Pairing of 12 active neutrons in orbits of a spherical Nilsson potential: quasi-spin bounds

Above a frozen core, the model keeps five levels (0p3/2, 0p1/2, 0d5/2, 1s1/2, 0d3/2) at ε = 0, 1.5, 7.4, 9.3, 9.8 MeV, with room for Ω = 2, 1, 3, 1, 2 time-reversed pairs. All 12 neutrons are paired (seniority 0). With p_j pairs in level j, and S₊ = Σ S_j₊ creating a pair in any state,
H = 3 p₂ + 14.8 p₃ + 18.6 p₄ + 19.6 p₅ − G S₊S₋, G = 0.5 MeV.
Bound the lowest energy E in this sector.

Bounds are rounded outwards (lower ones down, upper ones up), and the terms that go into them to the safe side. Gaps come from the printed numbers, unless stated otherwise.

The levels are quasi-spins 1, 1/2, 3/2, 1/2, 1, with S_j₊S_j₋ = p_j(Ω_j − p_j + 1). The Fermi sea p = (2, 1, 3, 0, 0) gives E ≤ 47.4 − 0.5·(2·1 + 1·1 + 3·1) = 44.4. The total quasi-spin is ≤ 9/2, so its Casimir gives S₊S₋ ≤ 6·4 = 24 and E ≥ 47.4 − 0.5·24 = 35.4. The state φ that attains 24 fills each level to 2/3, and has energy (2/3)·105.2 − 12 ≤ 58.134.

Schur complement. The state φ draws 6 of 9 places without replacement, so its energy variance is (6·3/8)·[1780.4/9 − (105.2/9)²] ≤ 137.6823. Orthogonal to φ the quasi-spin is ≤ 7/2, so S₊S₋ ≤ 5·3 and H ≥ 47.4 − 0.5·15 = 39.9. With φ's energy rounded down, the lower root of (58.1333 − E)(39.9 − E) = 137.6823 gives E ≥ 34.157.

Pair vibrations (RPA). Close the lowest three levels, with six pairs and energy 47.4. Let b = S_j₋/√Ω_j above and S_j₊/√Ω_j below. Then b†b is at most the number of excitations and [b, b†] ≤ 1, so Bogoliubov's sum of squares for true bosons, if stable, still bounds H from below. Give the bosons the coupling 0.33, and bound the other 0.17 of G by the Casimir. The modes solve
2/z + 1/(z − 3) + 3/(z − 14.8) + 1/(18.6 − z) + 2/(19.6 − z) = 1/0.33.
At z = 16.5938 the left side is at most 0.12053 + 0.07357 + 1.67243 + 0.49846 + 0.66530 < 1/0.33, so this chemical potential is stable, and the roots below that are ≤ 0.5727, 3.3976 and 16.5938. Their shifts from the closed levels give the zero-point energy, so E ≥ 47.4 − (0.5727 − 0) − (3.3976 − 3) − (16.5938 − 14.8) − 0.17·24 ≥ 40.555.

Two-level pieces. Write H as a sum of four pieces, each with one step of the spectrum and a share of G, so that E is at least the sum of their minima. With q pairs above level k, a piece is tridiagonal in q, for two quasi-spins that Perron–Frobenius makes maximal.
k | piece | quasi-spins | q | lowest ≥
1 | 3 q − 0.005 S₊S₋ | 1, 7/2 | 4 to 6 | 11.9097
2 | 11.8 q − 0.105 S₊S₋ | 3/2, 3 | 3 to 6 | 33.7911
3 | 3.8 q − 0.335 S₊S₋ | 3, 3/2 | 0 to 3 | −3.1800
4 | 1 q − 0.055 S₊S₋ | 7/2, 1 | 0 to 2 | −0.7546
Piece 1 has diagonal (11.91, 14.915, 17.94) and off-diagonal −0.005·(√30, √24). Shifted by −11.9097, its pivots are 0.000300, 0.505, 6.0 > 0.
Piece 2 has diagonal (33.825, 45.52, 57.635, 70.17) and off-diagonal −0.105·(6, √40, √18). Shifted by −33.7911, its pivots are 0.0339, 0.0209, 2.78, 36 > 0.
Piece 4 has diagonal (−0.66, 0.065, 1.01) and off-diagonal −0.055·(√24, √30). Shifted by 0.7546, its pivots are 0.0946, 0.0522, 0.025 > 0.
Summing all four, E ≥ 41.766.

Barta. No off-diagonal element of H is positive, so E is at least the least local energy Hψ/ψ of any ψ > 0. With the amplitude Π x_j^p_j on each placement of the 6 pairs, Hψ/ψ = Σ 2ε_j p_j − G[6 + (Σ p_j/x_j)(Σ (Ω_j − p_j) x_j)]. For x = 1, 0.9508, 0.3186, 0.1033, 0.1033, the five lowest of the 23 fillings p and the highest are
(0, 0, 3, 1, 2): 102.2 − 0.5·(6 + 38.4579·2.9508) ≥ 42.459
(2, 0, 1, 1, 2): 72.6 − 0.5·(6 + 34.1804·1.588) ≥ 42.460
(2, 1, 0, 1, 2): 60.8 − 0.5·(6 + 32.0934·0.9558) ≥ 42.462
(2, 1, 3, 0, 0): 47.4 − 0.5·(6 + 12.468·0.3099) ≥ 42.468
(1, 0, 2, 1, 2): 87.4 − 0.5·(6 + 36.3191·2.2694) ≥ 43.188
(0, 1, 3, 0, 2): 86.6 − 0.5·(6 + 29.8291·2.1033) ≥ 52.230
So E ≥ 42.459.

The projected BCS state (S₁₊ + 0.84 S₂₊ + 0.23 S₃₊ + 0.057 S₄₊ + 0.047 S₅₊)⁶|0⟩/6! has a squared norm of about 0.000155, the t⁶ coefficient of (1 + t)² (1 + 0.7056 t) (1 + 0.0529 t)³ (1 + 0.003249 t) (1 + 0.002209 t)². It has ⟨p⟩ ≈ 1.99, 0.992, 2.68, 0.144, 0.200 and, from unrounded values, Σ 2ε_j⟨p_j⟩ ≤ 49.18011 and ⟨S₊S₋⟩ ≥ 11.8371, so E ≤ 49.18011 − 0.5·11.8371 ≤ 43.2616. Barta's least and greatest local energies Hψ/ψ for a converged ψ > 0 (23 components, 10 ms) give 43.2392 ≤ E ≤ 43.2393, with ⟨p⟩ ≈ 1.99, 0.991, 2.68, 0.146, 0.196. That upper bound is a gain of 1.1607 MeV on the sea, of which this projected state misses 1.9%.

The column G = 0.5 gives the gap from each lower bound above to 43.2393, as a share of that gain. The other two use their own gains, and retuned, unrounded bounds.
method | G = 0.125 | G = 0.5 | G = 2 | time
Casimir | 4843% | 675% | 82% | <1 ms
Schur | 13677% | 782% | 39% | <1 ms
bosons | 7.4% | 231% | 56% | 90 ms
two-level pieces | 112% | 127% | 9.7% | 70 ms
Barta | 165% | 67% | 5.4% | 40 ms